Classical Heisenberg spins on the hexagonal lattice of chains, with J₁, J₂ and J₅

The infinite hexagonal lattice of chains consists of the integer points (x, y, z), with metric R² = 3x² + 3xy + 3y² + 2z². Each site has a classical unit vector S in three dimensions, and H = Σ J Sᵢ·Sⱼ, counting each pair once, with couplings labelled by symmetry class.

class | R² | example | pairs per site
1 | 2 | (0,0,0) to (0,0,1) | 1
2 | 3 | (0,0,0) to (1,0,0) | 3
5 | 9 | (0,0,0) to (1,1,0) | 3

Bound the ground-state energy per site, E₀, for (J₁, J₂, J₅) = (−10, 1, 5), (3, −2, 1), (3, 2, 1) and (10, −7, 2).

Decimal bounds are rounded outwards (lower ones down, upper ones up). The field that saturates the spins is rounded up, and gaps come from the printed bounds.

The Luttinger–Tisza method relaxes |S| = 1 on every site to ⟨|S|²⟩ = 1 on average. The energy is then a quadratic form in Fourier modes, so E₀ ≥ min λ(k), where λ is Λ = ½ Σ J e^(ik·r), summed over the separations r. Here k·r = ux + vy + wz.
Λ = J₁ cos w + J₂(cos u + cos(u−v) + cos v) + J₅(cos(2u−v) + cos(u+v) + cos(u−2v))

Symmetric points of the zone give:
k₁ = (0°, 0°, 0°): J₁ + 3J₂ + 3J₅
k₂ = (180°, 0°, 0°): J₁ − J₂ − J₅
k₃ = (0°, 0°, 180°): 3J₂ + 3J₅ − J₁
k₄ = (120°, −120°, 0°): (2J₁ − 3J₂ + 6J₅)/2
k₅ = (180°, 0°, 180°): −J₁ − J₂ − J₅
k₆ = (−120°, 120°, 180°): (6J₅ − 2J₁ − 3J₂)/2

For (−10, 1, 5), in terms of each class's mean C = ⟨Sᵢ·Sⱼ⟩, the energy per site is E = −10C₁ + 3C₂ + 15C₅ ≥ −28. A squared sum of the spins a, b, c, … of a cluster is never negative, and averaging it over the cluster's symmetry images constrains these means. Brackets give the classes of its pairs. Elaborate squares can do better than simple ones, but are listed only where they match the best bound from λ.
On the centred triangle a (1,−1,0), b (−1,0,0), c (0,0,0), d (0,1,0) [ac, bc, cd in class 2; ab, ad, bd in 5], ⟨|a + b + c + d|²⟩ = 4 + 6C₂ + 6C₅, so L₁ = 2 + 3C₂ + 3C₅ ≥ 0.
On the equilateral triangle a (2,0,0), b (0,1,0), c (1,2,0) [all pairs in class 5], ⟨|a + b + c|²⟩ = 3 + 6C₅, so L₂ = 1 + 2C₅ ≥ 0. So E + 18 = L₁ + 6L₂ + 10(1 − C₁) ≥ 0.
In floating point, λ = 8, −16, 28, 7/2, 4, 47/2 at the symmetric points. A numerical search suggests the line k = (q, 0, 0). Along it, with t = cos q, λ = 10t² + 12t − 14, which is least at t = −3/5, where it is −88/5. The least found is −88/5, at k = (126.9°, 0°, 0°). A grid of N steps along each reciprocal period misses at most B(2π/N)²/8, where B sums bounds on Λ's second derivatives in those phases. With B = 74, the grids N = 8, 64, 8192 (refined only where needed, in interval arithmetic) have the least λ = −17.4853, −17.5882, −88/5, and so prove E₀ ≥ −23.2, −17.678, −17.6001.
Coplanar spins at azimuth k·r on the site at r, with k = (126.9°, 0°, 0°), all at polar angle 90° (as whenever none is given), have C = (1, −0.066947, −0.493277) and E ≤ −17.5999. So −17.6001 ≤ E₀ ≤ −17.5999. Relative to the size of the upper bound, the gaps were 59% (bonds), 2.3% (squares) and 0.0011% (Luttinger–Tisza, all from the grid and rounding). The lower bound used only ⟨|S|²⟩ = 1, so it holds for every mode. The uniform mode has eigenvalue 8, so at magnetization M, E ≥ −17.6001 + 25.6001M², and a field h ≥ 51.21, which adds −hM, saturates the spins.

For (3, −2, 1), E = 3C₁ − 6C₂ + 3C₅ ≥ −12.
On the sites of L₁, L₃ = ⟨|a + b − 2c + d|²⟩ = 7 − 12C₂ + 6C₅ ≥ 0. So E + 13/2 = (1/2)L₃ + 3(1 + C₁) ≥ 0.
Here λ = 0, 4, −6, 9, −2, 3 at the symmetric points. A numerical search suggests the line k = (q, 0, 180°). Along it, with t = cos q, λ = 2t² − 2t − 6, which is least at t = 1/2, where it is −13/2. The least found is −13/2, at k = (60°, 0°, 180°).
Coplanar spins with k = (60°, 0°, 180°) have C = (−1, 2/3, 1/6) and E = −13/2. So E₀ = −13/2. The gaps were 85% (bonds) and 0 (squares).

For (3, 2, 1), E = 3C₁ + 6C₂ + 3C₅ ≥ −12.
On the rhombus a (0,0,0), b (1,0,0), c (0,1,0), d (1,1,0) [ab, ac, bc, bd, cd in 2; ad in 5], ⟨|a + b + c + d|²⟩ = 4 + 10C₂ + 2C₅, so L₄ = 2 + 5C₂ + C₅ ≥ 0. So E + 6 = (3/4)L₁ + (3/4)L₄ + 3(1 + C₁) ≥ 0.
Here λ = 12, 0, 6, 3, −6, −3 at the symmetric points. The least found is −6, at k₅.
Collinear spins with k = (180°, 0°, 180°) have C = (−1, −1/3, −1/3) and E = −6. So E₀ = −6. The gaps were 100% (bonds) and 0 (squares).

For (10, −7, 2), E = 10C₁ − 21C₂ + 6C₅ ≥ −37.
On the sites of L₄, ⟨|b + c − a − d|²⟩ = 4 − 6C₂ + 2C₅, so L₅ = 2 − 3C₂ + C₅ ≥ 0. So E + 25 = 6L₅ + 10(1 + C₁) + 3(1 − C₂) ≥ 0.
Here λ = −5, 15, −25, 53/2, −5, 13/2 at the symmetric points. The least found is −25, at k₃.
Collinear spins with k = (0°, 0°, 180°) have C = (−1, 1, 1) and E = −25. So E₀ = −25. The gaps were 48% (bonds) and 0 (squares).